Model of an ion on its first red and second blue sidebands: lowest level of a sector

A doublet (σz = ±1, σ₊ = σ₋† = |↑⟩⟨↓|) couples to an untruncated oscillator a. In units of a's quantum,
H = a†a + 1.5σz + 1.5(aσ₊ + a†σ₋) + 0.1(a†²σ₊ + a²σ₋).
Enclose the lowest energy E among the states that H connects to |0,↑⟩ (no quanta).

Bounds are rounded outwards (lower ones down, upper ones up). Gaps, misses and percentage errors come from the printed numbers.

a²σ₋ annihilates |0,↑⟩, and a†σ₋ and a†²σ₊ alternately generate |0,↑⟩, |1,↓⟩, |3,↑⟩, |4,↓⟩, |6,↑⟩, …. In this chain d(n) = ⟨n|H|n⟩ and β(n) = ⟨n−1|H|n⟩², counting sites from 0.
|3j,↑⟩: d(2j) = 3j + 1.5, β(2j) = 0.01(3j)(3j−1).
|3j+1,↓⟩: d(2j+1) = (3j+1) − 1.5 = 3j − 0.5, β(2j+1) = 2.25(3j+1).
Thus d = 1.5, −0.5, 4.5, 2.5, 7.5, 5.5, 10.5, 8.5, … and β = 0, 2.25, 0.06, 9, 0.3, 15.75, 0.72, 22.5, ….

For any weight q > 0, a link can lower the energy by at most qψ(n)² + (β/q)ψ(n−1)², by a completed square. So H ≥ diag R, with R(n) = d(n) − q(n) − β(n+1)/q(n+1) and q(0) = 0. The weights q(2j) = 3j and q(2j+1) = 0.9(3j+1) give
R(2j) = 3j + 1.5 − 3j − 2.5 = −1,
R(2j+1) = 3j − 0.5 − 0.9(3j+1) − 0.01(3j+2) = 0.27j − 1.42.
So R = −1, −1.42, −1, −1.15, −1, … and E ≥ R(1) = −1.42.

Now keep sites 0 to 3 exact. For the tail, q(2j) = 0.8(3j) and q(2j+1) = 0.9(3j+1) give
R(2j) = 3j + 1.5 − 0.8(3j) − 2.5 = 0.6j − 1,
R(2j+1) = 3j − 0.5 − 0.9(3j+1) − 0.0125(3j+2) = 0.2625j − 1.425.
Beyond site 3, R(n) ≥ R(5) = −0.9 ≥ x = −1.318, so there the pivots of H − x, eliminated inwards by p(n) = d(n) − x − β(n+1)/p(n+1), are at least q(n). From q(4) = 4.8, rounding down:
p(3): 3.818 − 0.3/4.8 → 3.755
p(2): 5.818 − 9/3.755 → 3.421
p(1): 0.818 − 0.06/3.421 → 0.8
p(0): 2.818 − 2.25/0.8 → 0.005
All are positive, so E ≥ −1.318. The state ψ = (27, −50, 4, −3) has Σψ² = 3254 and Σdψ² = 1093.5 − 1250 + 72 + 22.5 = −62, and the links subtract 2(1350√2.25 + 200√0.06 + 12√9) ≥ 4219.9, so ⟨H⟩ ≤ (−62 − 4219.9)/3254 ≤ −1.315.

The coupling lowers the level by S = d(1) − E ≈ 0.816. Each row is a separate certificate, whose pivots keep more digits than the worked ones.
last site kept | lower (pivots) | upper (chain cut there) | gap/S | time
1 | −1.323 | −1.302 | 0.026 | 4 ms
2 | −1.3169 | −1.3108 | 0.0075 | 3 ms
3 | −1.31644 | −1.31627 | 2.1e-4 | 3 ms
4 | −1.316395 | −1.316360 | 4.3e-5 | 3 ms
6 | −1.31639151 | −1.31639140 | 1.3e-7 | 5 ms
7 | −1.3163914950 | −1.3163914933 | 2.1e-9 | 4 ms

The bound −1.42 misses by 13% of S, of which 91.3% is ⟨R⟩ − R(1) and 8.7% the dropped squares. Uncertified, ⟨a†a⟩ ≈ 0.796 and ⟨σz⟩ ≈ −0.553.

Second-order perturbation theory about site 1 gives −0.5 − 2.25/2 − 0.06/5 ≈ −1.637, which is too low by 39% of S.

With the couplings scaled by λ, new round weights, and the miss and S taken from each row's upper bound:
λ | bound from the least R | E | its miss/S
0.25 | −0.57625 | [−0.56875, −0.56874] | 11%
0.5 | −0.75500 | [−0.75297, −0.75296] | 0.81%
1.5 | −4.13 | [−2.02, −2.01] | 140%
2 | −8.50 | [−3.04, −3.03] | 216%
3 | −21.00 | [−7.35, −7.34] | 200%